A one-dimensional cluster A₃B₃ with contact forces

The real line holds three bosons A of mass 3 and three bosons B of mass 1. H = Σpᵢ²/2mᵢ + Σgᵢⱼδ(xᵢ − xⱼ) over 15 pairs (ħ = 1), where g(AA) = −1, g(AB) = −4 and g(BB) = 1. Is A₃B₃ stable, and where is the bottom E of its spectrum?

Decimal bounds, including those on the margin of stability, are rounded outwards (lower ones down, upper ones up). Percentages come from the printed bounds.

A pair of reduced mass μ has the cusp exp(−κ|x|), with κ = −μg: κ(AA) = 1 × 3/2 = 3/2, κ(AB) = 4 × 3/4 = 3 and κ(BB) = −1 × 1/2 = −1/2. So A₂ is bound at −½ × 3/2 × 1 = −3/4 and AB is bound at −½ × 3 × 4 = −6.

Hall–Post: the internal kinetic energy is the sum of the pairs' relative ones with weights (mᵢ + mⱼ)/12, and each weight divides that pair's energy. Dropping the BB repulsion leaves E ≥ −3 × (3/4)/(1/2) − 9 × 6/(1/3) = −333/2 = −166.5000.

Barta: E is at least the least Hψ/ψ of any positive ψ. The product ψ of the 15 cusps cancels every δ, and decays in each gap at the rate a = Σκ of the pairs spanning it. With vᵢ = −∂ᵢ ln ψ/mᵢ, the ten orderings up to reflection have
ordering | a | v | Hψ/ψ = −Σ½mv² | probability
AAABBB | 12, 21, 27, 17, 8 | −4, −3, −2, 10, 9, 8 | −166 | 0.0420
AABABB | 12, 21, 17, 17, 8 | −4, −3, 4, 0, 9, 8 | −118 | 0.0667
AABBAB | 12, 21, 17, 14, 8 | −4, −3, 4, 3, 2, 8 | −88 | 0.0810
AABBBA | 12, 21, 17, 14, 12 | −4, −3, 4, 3, 2, 4 | −76 | 0.0540
ABAABB | 12, 14, 17, 17, 8 | −4, −2, −1, 0, 9, 8 | −100 | 0.1000
ABABAB | 12, 14, 17, 14, 8 | −4, −2, −1, 3, 2, 8 | −70 | 0.1215
ABABBA | 12, 14, 17, 14, 12 | −4, −2, −1, 3, 2, 4 | −58 | 0.0810
ABBAAB | 12, 14, 17, 14, 8 | −4, −2, −3, 1, 2, 8 | −70 | 0.1215
BAAABB | 8, 14, 17, 17, 8 | −8, −2, −1, 0, 9, 8 | −112 | 0.1501
BAABAB | 8, 14, 17, 14, 8 | −8, −2, −1, 3, 2, 8 | −82 | 0.1822
The least value, in AAABBB, proves E ≥ −166. The probabilities go as 1/Πa, and averaging with their unrounded values gives E ≤ −89.5343.

The v need not be a gradient. Squaring ∂ᵢ + mᵢvᵢ proves E ≥ −max Σ½mv² whenever the separation speeds of two neighbours, before and after their exchange, add up to at least −2g: 2 for AA, 8 for AB and −2 for BB. The optimum rounds to this, with v reversed and negated in mirror images.
ordering | v | Σ½mv²
AAABBB | −3.23, −2.23, −1.23, 7.68, 6.68, 5.68 | 93.31165
AABABB | −3.94, −2.94, 2.24, 1.33, 7.69, 6.69 | 93.35905
AABBAB | −4.21, −3.21, 2.75, 1.75, 3.39, 7.56 | 93.16975
AABBBA | −4.27, −3.27, 3.36, 2.36, 1.36, 5.19 | 93.14725
ABAABB | −4.67, −2.96, −0.14, 0.86, 7.9, 6.9 | 93.24295
ABABAB | −5.03, −2.8, −0.76, 2.34, 3.3, 7.93 | 93.253
ABABBA | −5.15, −2.4, −1.03, 2.97, 1.97, 5.34 | 93.3794
ABBAAB | −5.13, −2.24, −3.24, 1.66, 2.66, 7.91 | 93.2638
BAAABB | −8.05, −1.76, −0.76, 0.24, 7.92, 6.92 | 93.30685
BAABAB | −8.16, −2.39, −1.39, 2.61, 2.93, 8.04 | 93.3633
In BAAABB, for instance, BA has 6.29 + 1.71 = 8 with ABAABB, AA has 2 × 1 = 2, AB has 7.68 + 0.32 = 8 with BAABAB and BB has 2 × (−1) = −2. Hence E ≥ −93.3794.

For an upper bound, let the rate in a gap depend freely on the two groups that it separates: a = 13.4 for A–A₂B₃, 7.7 for B–A₃B₂, 21.3 for A₂–AB₃, 15.6 for AB–A₂B₂, 15.7 for B₂–A₃B, 23.9 for A₃–B₃ and 18.2 for A₂B–AB₂.
ordering | probability | v | Σ½mv² | contacts Σga
AAABBB | 0.0585 | −67/15, −79/30, −13/15, 8.2, 8, 7.7 | 136.7 | −13.4 − 21.3 − 95.6 + 15.7 + 7.7 = −106.9
AABABB | 0.0768 | −67/15, −79/30, 3.1, 5/6, 8, 7.7 | 107.8 | −13.4 − 85.2 − 72.8 − 62.8 + 7.7 = −226.5
AABBAB | 0.0773 | −67/15, −79/30, 3.1, 2.6, 79/30, 7.7 | 88.56 | −13.4 − 85.2 + 18.2 − 62.4 − 30.8 = −173.6
AABBBA | 0.0444 | −67/15, −79/30, 3.1, 2.6, 2.2, 67/15 | 80.86 | −13.4 − 85.2 + 18.2 + 15.6 − 53.6 = −118.4
ABAABB | 0.1049 | −67/15, −2.2, −13/15, 5/6, 8, 7.7 | 96.16 | −53.6 − 62.4 − 18.2 − 62.8 + 7.7 = −189.3
ABABAB | 0.1056 | −67/15, −2.2, −13/15, 2.6, 79/30, 7.7 | 76.90 | −53.6 − 62.4 − 72.8 − 62.4 − 30.8 = −282
ABABBA | 0.0607 | −67/15, −2.2, −13/15, 2.6, 2.2, 67/15 | 69.20 | −53.6 − 62.4 − 72.8 + 15.6 − 53.6 = −226.8
ABBAAB | 0.1056 | −67/15, −2.2, −2.6, 13/15, 79/30, 7.7 | 76.90 | −53.6 + 15.6 − 72.8 − 15.6 − 30.8 = −157.2
BAAABB | 0.1825 | −7.7, −79/30, −13/15, 5/6, 8, 7.7 | 103.9 | −30.8 − 15.6 − 18.2 − 62.8 + 7.7 = −119.7
BAABAB | 0.1837 | −7.7, −79/30, −13/15, 2.6, 79/30, 7.7 | 84.60 | −30.8 − 15.6 − 72.8 − 62.4 − 30.8 = −212.4
The unrounded entries give E ≤ −91.4431, and sums of 3, 8 and 24 such functions, which lack in–out correlation between identical particles, give −91.6214, −91.7744 and −91.8671 (0.95 s).

Against E ≤ −91.8671, relative gaps are 81% for Hall–Post, 81% for Barta and 1.6% for the unrounded v, whose bound is −93.2930 (30 ms). Dropping the BB repulsion lowers that to −103.453. Uncertified, the optimum's multipliers (and the trial state) give probability 0.173 (0.184) to BAABAB, 0.196 (0.181) to BAAABB and 0.112 (0.107) to ABAABB, the trial state's three likeliest orderings, while ⟨δ⟩ is 5.47 (5.70) for AA, 4.99 (4.90) for AB and 3.16 (3.22) for BB.

The same bound on the fragments gives thresholds of at least −63.5064 for B + A₃B₂, at least −46.5091 for A + A₂B₃, at least −38.3613 for AB + A₂B₂, at least −32.8066 for B₂ + A₃B, at least −27.7117 for A₂B + AB₂, at least −15.4458 for A₂ + AB₃ and −3 for A₃ + B₃. So A₃B₃ is stable, by at least 28.3607, or about 31% of |E|.